A conformal image of the disc, of degree 11 and with twofold symmetry

The region is the image of |z| < 1 under f = z + z³/4 + 3z⁵/20 + 3z⁷/28 + z⁹/12 + 3z¹¹/44. Bound the lowest eigenvalue λ of the continuum −∇² with a hard wall.

Bounds are rounded outwards (lower ones down, upper ones up). Gaps and percentages come from the printed bounds.

Here f′ = 1 + 3z²/4 + 3z⁴/4 + 3z⁶/4 + 3z⁸/4 + 3z¹⁰/4. As (1 − z²)f′ = 1 − z²/4 − 3z¹²/4 has a positive real part, f is close-to-convex and so one-to-one (Kaplan). Pulled back to the disc, with z = r exp(iθ), the problem is −∇²ψ = λ|f′|²ψ. The area is π(1 + 3/16 + 9/80 + 9/112 + 1/16 + 9/176) ≤ 1.49400π, so with j = 2.4048255…, Faber–Krahn gives λ ≥ j²/1.49400 ≥ 3.870. The trial state 1 − r² gives λ ≤ 1/(1/6 + 3/320 + 3/1120 + 1/896 + 1/1760 + 3/9152) ≤ 5.534. The torsion function solves −∇²w₁ = |f′|² term by term:

source | term of w₁ | ∫source×w₁/π
1 | (1 − r²)/4 | 0.146545
9r⁴/16 | (1 − r⁶)/64 | 0.014635
9r⁸/16 | 9(1 − r¹⁰)/1600 | 0.006067
9r¹²/16 | 9(1 − r¹⁴)/3136 | 0.003327
9r¹⁶/16 | (1 − r¹⁸)/576 | 0.002105
9r²⁰/16 | 9(1 − r²²)/7744 | 0.001453
3r²/2 × cos 2θ | (r² − r⁴)/8 × cos 2θ | 0.012726
9r⁶/8 × cos 2θ | 3(r² − r⁸)/160 × cos 2θ | 0.004085
9r¹⁰/8 × cos 2θ | 9(r² − r¹²)/1120 × cos 2θ | 0.002284
9r¹⁴/8 × cos 2θ | (r² − r¹⁶)/224 × cos 2θ | 0.001464
9r¹⁸/8 × cos 2θ | (r² − r²⁰)/352 × cos 2θ | 0.001021
3r⁴/2 × cos 4θ | 3(r⁴ − r⁶)/40 × cos 4θ | 0.003417
9r⁸/8 × cos 4θ | 3(r⁴ − r¹⁰)/224 × cos 4θ | 0.001432
9r¹²/8 × cos 4θ | (r⁴ − r¹⁴)/160 × cos 4θ | 0.000917
9r¹⁶/8 × cos 4θ | 9(r⁴ − r¹⁸)/2464 × cos 4θ | 0.000639
3r⁶/2 × cos 6θ | 3(r⁶ − r⁸)/56 × cos 6θ | 0.001281
9r¹⁰/8 × cos 6θ | (r⁶ − r¹²)/96 × cos 6θ | 0.000612
9r¹⁴/8 × cos 6θ | 9(r⁶ − r¹⁶)/1760 × cos 6θ | 0.000424
3r⁸/2 × cos 8θ | (r⁸ − r¹⁰)/24 × cos 8θ | 0.000525
9r¹²/8 × cos 8θ | 3(r⁸ − r¹⁴)/352 × cos 8θ | 0.000271
3r¹⁰/2 × cos 10θ | 3(r¹⁰ − r¹²)/88 × cos 10θ | 0.000194

The last column adds up to m₁ ≤ 0.20543. The disc with the same torsional rigidity πm₁ has a lower level (Kohler-Jobin), so λ ≥ j²/√(8m₁) ≥ 4.5111. Iterate −∇²wₙ₊₁ = |f′|²wₙ exactly, with mₙ = ∫|f′|²wₙ/π and m₀ = area/π. Then wₙ has the energy m₂ₙ₋₁/m₂ₙ, an upper bound, and the variance m₂ₙ₋₂/m₂ₙ − (m₂ₙ₋₁/m₂ₙ)². From below, Payne–Rayner's (∫ψ)² ≥ (4π/λ)∫ψ² gives λ²ⁿ⁺¹ ≥ 4/m₂ₙ, and Temple can use λ₂ ≥ 7.74, twice Faber–Krahn's bound (Krahn–Szegő).

n | m₂ₙ₋₁ | m₂ₙ | variance | Payne–Rayner | Temple | upper | Temple's gap/upper | time so far
1 | 0.2054236 | 0.03789699 | 10.04 | 4.7259 | 1.091 | 5.421 | 80% | 6 ms
2 | 0.007263910 | 0.001405697 | 0.257 | 4.9071 | 5.067 | 5.1675 | 1.9% | 40 ms
3 | 0.0002728774 | 5.303184×10⁻⁵ | 0.0301 | 4.9749 | 5.133 | 5.1456 | 0.24% | 0.1 s

The best mixtures of the first two, three and four iterates put λ in [5.090, 5.152], [5.1402, 5.1420] and [5.141897, 5.141906]. Against the last upper bound, Faber–Krahn is 25% too low, and Kohler-Jobin 12%.